Γ₈⊗(e + t₂) Jahn–Teller model with anharmonicity: bounds on ⟨N⟩

An electronic quartet is coupled to five degenerate vibrations aᵢ through Hermitian 4×4 matrices with ΓᵢΓₖ + ΓₖΓᵢ = 2δᵢₖ. Their number of quanta, N = Σaᵢ†aᵢ, has no cut-off, and in units of one quantum
H = N + 0.25N(N − 1) + 0.6ΣᵢΓᵢ(aᵢ + aᵢ†).
Enclose ⟨N⟩ in the lowest of the states that H connects to a state with no quanta.

Bounds are rounded outwards (lower ones down, upper ones up), and pivots are rounded down. Widths come from the printed numbers.

With A = ΣΓᵢaᵢ, anticommutation gives AA† + A†A = 2N + 5. So repeated A† generates a chain from N = 0, along which A†A takes the values 0, 5, 2, 7, 4, …. In this chain d(n) = ⟨n|H|n⟩ and β(n) = ⟨n−1|H|n⟩², counting sites from 0.
d(2j) = 2j + 0.25(2j)(2j−1) = j² + 1.5j, β(2j) = 0.36(2j).
d(2j+1) = (2j+1) + 0.25(2j+1)(2j) = j² + 2.5j + 1, β(2j+1) = 0.36(2j+5).
Thus d = 0, 1, 2.5, 4.5, 7, 10, 13.5, 17.5, … and β = 0, 1.8, 0.72, 2.52, 1.44, 3.24, 2.16, 3.96, ….

The lowest state is a trial state for H + εN, whose lowest level therefore obeys E(ε) ≤ E(0) + ε⟨N⟩. So E(0) is needed from above, and E(±ε) from below. The state ψ = (100, −76, 21, −6, 1) has Σψ² = 16254 and Σdψ² = 5776 + 1102.5 + 162 + 7 = 7047.5, and the links subtract 2(7600√1.8 + 1596√0.72 + 126√2.52 + 6√1.44) ≥ 23515.8, so ⟨H⟩ ≤ (7047.5 − 23515.8)/16254 ≤ −1.0131. Its own value of N, (5776 + 882 + 108 + 4)/16254 ≈ 0.417, is no bound.

For ε = 0.05, d(2j) = j² + 1.6j and d(2j+1) = j² + 2.6j + 1.05. For any weight q > 0, a link can lower the energy by at most qψ(n)² + (β/q)ψ(n−1)², by a completed square. So H ≥ diag R, with R(n) = d(n) − q(n) − β(n+1)/q(n+1) and q(0) = 0. The weights q(2j) = 1.6(2j) and q(2j+1) = 0.75(2j+5) give
R(2j) = j² + 1.6j − 1.6(2j) − 0.48 = j² − 1.6j − 0.48,
R(2j+1) = j² + 2.6j + 1.05 − 0.75(2j+5) − 0.225 = j² + 1.1j − 2.925.
Beyond site 4, R(n) ≥ R(5) = 3.275 ≥ x = −0.993, so there the pivots of H − x, eliminated inwards by p(n) = d(n) − x − β(n+1)/p(n+1), are at least q(n). From q(5) = 6.75, rounding down:
p(4): 8.193 − 3.24/6.75 → 7.713
p(3): 5.643 − 1.44/7.713 → 5.4563
p(2): 3.593 − 2.52/5.4563 → 3.1311
p(1): 2.043 − 0.72/3.1311 → 1.813
p(0): 0.993 − 1.8/1.813 → 0.0001
All are positive, so E(0.05) ≥ −0.993.

For ε = −0.05, d(2j) = j² + 1.4j and d(2j+1) = j² + 2.4j + 0.95. The same q gives R(2j) = j² − 1.8j − 0.48 and R(2j+1) = j² + 0.9j − 3.025. Beyond site 4, R(n) ≥ R(5) = 2.775 ≥ x = −1.0345, and from q(5) = 6.75:
p(4): 7.8345 − 3.24/6.75 → 7.3545
p(3): 5.3845 − 1.44/7.3545 → 5.1887
p(2): 3.4345 − 2.52/5.1887 → 2.9488
p(1): 1.9845 − 0.72/2.9488 → 1.7403
p(0): 1.0345 − 1.8/1.7403 → 0.0001
So E(−0.05) ≥ −1.0345.

Hence ⟨N⟩ ≥ (−0.993 + 1.0131)/0.05 = 0.402 and ⟨N⟩ ≤ (−1.0131 + 1.0345)/0.05 = 0.428. With more digits in the energies, and ⟨N⟩ ≈ 0.415 as the scale:
last site kept | ε | lower | upper | width/⟨N⟩
2 | ±0.1 | 0.28 | 2.73 | 5.9
2 | ±0.01 | −0.74 | 1.56 | 5.5
2 | ±0.001 | −11.1 | 11.9 | 55
4 | ±0.1 | 0.401 | 0.430 | 0.070
4 | ±0.01 | 0.4106 | 0.4191 | 0.020
4 | ±0.001 | 0.386 | 0.443 | 0.14
7 | ±0.1 | 0.401 | 0.430 | 0.070
7 | ±0.01 | 0.4134 | 0.4162 | 0.0067
7 | ±0.001 | 0.41465 | 0.41493 | 6.7e-4

The curvature −E″(0) ≈ 0.28 adds about 0.28|ε| to the width at small ε, while errors in the energies are divided by |ε|. From the row with last site 7 and ε = ±0.001, 0.41465 ≤ ⟨N⟩ ≤ 0.41493.